Boundary terms in a cluster bound for the attractive Hubbard model on the chain at n = 1/2

Spin-½ electrons move on an infinite one-dimensional lattice. The bonds are j–(j+1). Each site has two bonds.

  H = −Σ_bonds t T_ij + Σ_sites U d_i,

with T_ij = Σ_σ (c†_iσ c_jσ + h.c.), n_i = n_i↑ + n_i↓ and d_i = n_i↑ n_i↓. Here t = 1 and U = −4. There are n = 1/2 electrons per site, and e is the ground-state energy per site.

Take 5 consecutive sites, numbered 1 to 5. Which equalities between the means of equivalent operators raise its lower bound on e most, starting from equal weights?

Bounds are rounded outwards (lower ones down, upper ones up). Gaps and percentages come from the printed numbers.

Averaging a ground state over the lattice's symmetries keeps its energy and gives equivalent terms equal means. So if a cluster operator h has the same total coefficient, for each type of term, as one cell of H − μ Σ n_i, then e − 0.5μ = ⟨h⟩, which is at least the lowest level λ of h over all sectors of particle number and Sᶻ. Each bound has its own best μ, and a cluster's means refer to a mixture of the lowest states of h with the right density. The cluster has the bonds 12 23 34 45. Equal weights give
  h = −0.25(T_12 + T_23 + T_34 + T_45) − 0.8(d_1 + d_2 + d_3 + d_4 + d_5) − μ[0.2(n_1 + n_2 + n_3 + n_4 + n_5)],
and e ≥ −1.5009 at μ ≈ −2.66. The largest sector has 100 states. Some of the means that should agree are (uncertified)
  d_1 0.064, d_2 0.246, d_3 0.246;
  T_12 0.613, T_23 1.004;
  n_1 0.208, n_2 0.679, n_3 0.726.

Upper bounds come from trial states. Uncorrelated sites, filled at random so as to minimize just the on-site terms, have energy −1. A BCS state (on-site pair amplitudes up to 0.34) gives e ≤ −1.3389. Matrix-product states of bond dimension 16 and 40 give e ≤ −1.3879 and −1.3885. A gap is the distance from a lower bound to −1.3885, relative to the energy −1 + 1.3885 = 0.3885 gained over the uncorrelated sites.

If operators F and G are equivalent in the lattice, a multiple of F − G may be added to h, and the best one forces ⟨F⟩ = ⟨G⟩. Below, operators are averaged over the permutations generated by (1 5)(2 4). We write X_ij = Σ_σ (c†_iσ c_jσ + h.c.) n_i,−σ, Y_ij = Σ_σ (c†_iσ c_jσ + h.c.)(n_i,−σ − n_j,−σ)² and R_kij = c†_k↑ c†_k↓ (c_i↓ c_j↑ + c_j↓ c_i↑) + h.c. For the five types of operator whose means disagree most, among simple ones on up to three orbitals, imposing just the most violated relation gives
  n_3 − n_1, with mean 0.518: e ≥ −1.4799;
  T_23 − T_12, with mean 0.391: e ≥ −1.4880;
  Y_23 − Y_12, with mean 0.329: e ≥ −1.4918;
  n_2 n_4 − n_1 n_3, with mean 0.309: e ≥ −1.4922;
  n_2 T_34 − n_1 T_23, with mean 0.271: e ≥ −1.4877.
Each step below makes such trials and keeps the best, reoptimizing all coefficients.
step | F | G | ⟨F⟩, ⟨G⟩ before | both after | lower bound | its rise as a share of the starting gap
1 | n_3 | n_1 | 0.726, 0.208 | 0.370 | −1.4799 | 19%
2 | n_2 | n_3 | 0.695, 0.370 | 0.500 | −1.4641 | 14%
3 | X_12 | X_32 | 0.358, 0.300 | 0.314 | −1.4585 | 5.0%
4 | d_1 | d_3 | 0.209, 0.155 | 0.179 | −1.4204 | 34%
5 | R_324 | R_213 | 0.197, 0.138 | 0.156 | −1.4185 | 1.7%
6 | X_25 | X_14 | 0.117, 0.074 | 0.094 | −1.4161 | 2.1%
7 | T_12 | T_23 | 0.732, 0.710 | 0.720 | −1.4146 | 1.3%
8 | R_312 | R_123 | 0.254, 0.228 | 0.240 | −1.4142 | 0.4%
9 | X_13 | X_24 | 0.146, 0.135 | 0.138 | −1.4139 | 0.3%

At step 4 the largest mismatch, 0.092 between T_23 and T_12, would have gained 0.0190, against 0.0381 for the one kept. Steps 3, 5, 6, 8 and 9 bring in operators that h did not contain. Rounded to three decimals, the final certificate, at μ = −2.674, adds to h
  0.89(n_3 − n_1) + 0.097(n_2 − n_3) + 0.23(X_12 − X_32) + 1.327(d_1 − d_3) + 0.111(R_324 − R_213) + 0.076(X_25 − X_14) + 0.109(T_12 − T_23) + 0.055(R_312 − R_123) + 0.046(X_13 − X_24).
With 0, 1, 2, … electrons the lowest levels are about 0.00, 0.003, −0.077, −0.077, −0.076, 0.03, 0.02, 0.44, 0.46, 1.19, 1.35. The proved minimum gives e ≥ −0.0771 − 2.674 × 0.5 = −1.4141. A separate certificate, not shown, has less rounded coefficients, and its own minimum over all particle numbers gives −1.4139.

Optimizing the weights of H's terms imposes 5 relations and gives −1.4163. Whole families, with S_i the spin at i, P_ij = c†_i↑ c†_i↓ c_j↓ c_j↑ + h.c. and S_ij = ½ c†_i σ c_j + h.c. (σ being the Pauli matrices), add to that:
family | more relations | lower bound | share of that gap closed
+ X_ij | 6 | −1.4134 | 10%
+ S_k·S_ij | 6 | −1.4135 | 10%
+ n_i d_j | 6 | −1.4145 | 6.5%
+ S_i·S_j | 2 | −1.4148 | 5.4%
+ Y_ij | 2 | −1.4151 | 4.3%
+ n_i n_j | 2 | −1.4151 | 4.3%
+ n_k T_ij | 6 | −1.4152 | 4.0%
+ R_kij | 6 | −1.4154 | 3.2%
+ P_ij | 2 | −1.4155 | 2.9%
+ n_k S_i·S_j | 6 | −1.4156 | 2.5%
+ d_k T_ij | 6 | −1.4156 | 2.5%
+ n_k n_i n_j | 2 | −1.4159 | 1.4%
+ T_ij | 1 | −1.4160 | 1.1%
+ d_i d_j | 2 | −1.4161 | 0.7%
+ d_k S_i·S_j | 6 | −1.4161 | 0.7%
+ the families on up to two orbitals together | 23 | −1.4125 | 14%
+ the families on up to three orbitals together | 61 | −1.4119 | 16%
The first eight families' largest mismatches at the optimized weights are X_12 0.306 against X_32 0.289; S_1·S_24 −0.024 against S_2·S_35 −0.028; n_1 d_3 0.035 against n_2 d_4 0.024; S_2·S_3 −0.045 against S_1·S_2 −0.050; Y_12 0.585 against Y_23 0.568; n_1 n_3 0.120 against n_2 n_4 0.090; n_1 T_23 0.163 against n_2 T_34 0.121; R_234 0.251 against R_123 0.226.
The last row took 3 s from a warm start, and the nine chosen relations reach 98% of its gain over their starting point.

The gap 0.0234 of the best bound splits among the terms of H by the difference of their uncertified means:
term | coefficient per site | mean in the bound | in the best trial state | part of the gap
d_i | −4 | 0.17365 | 0.18114 | −0.030
T_ij | −1 | 0.71727 | 0.66406 | 0.053

Result: −1.4119 ≤ e ≤ −1.3885, a gap of 6.0%. The lower bound comes from adding the families on up to three orbitals together, by a separate certificate that is not shown. The best mean-field energy found, −1.3389, is too high by 0.0496 to 0.0730.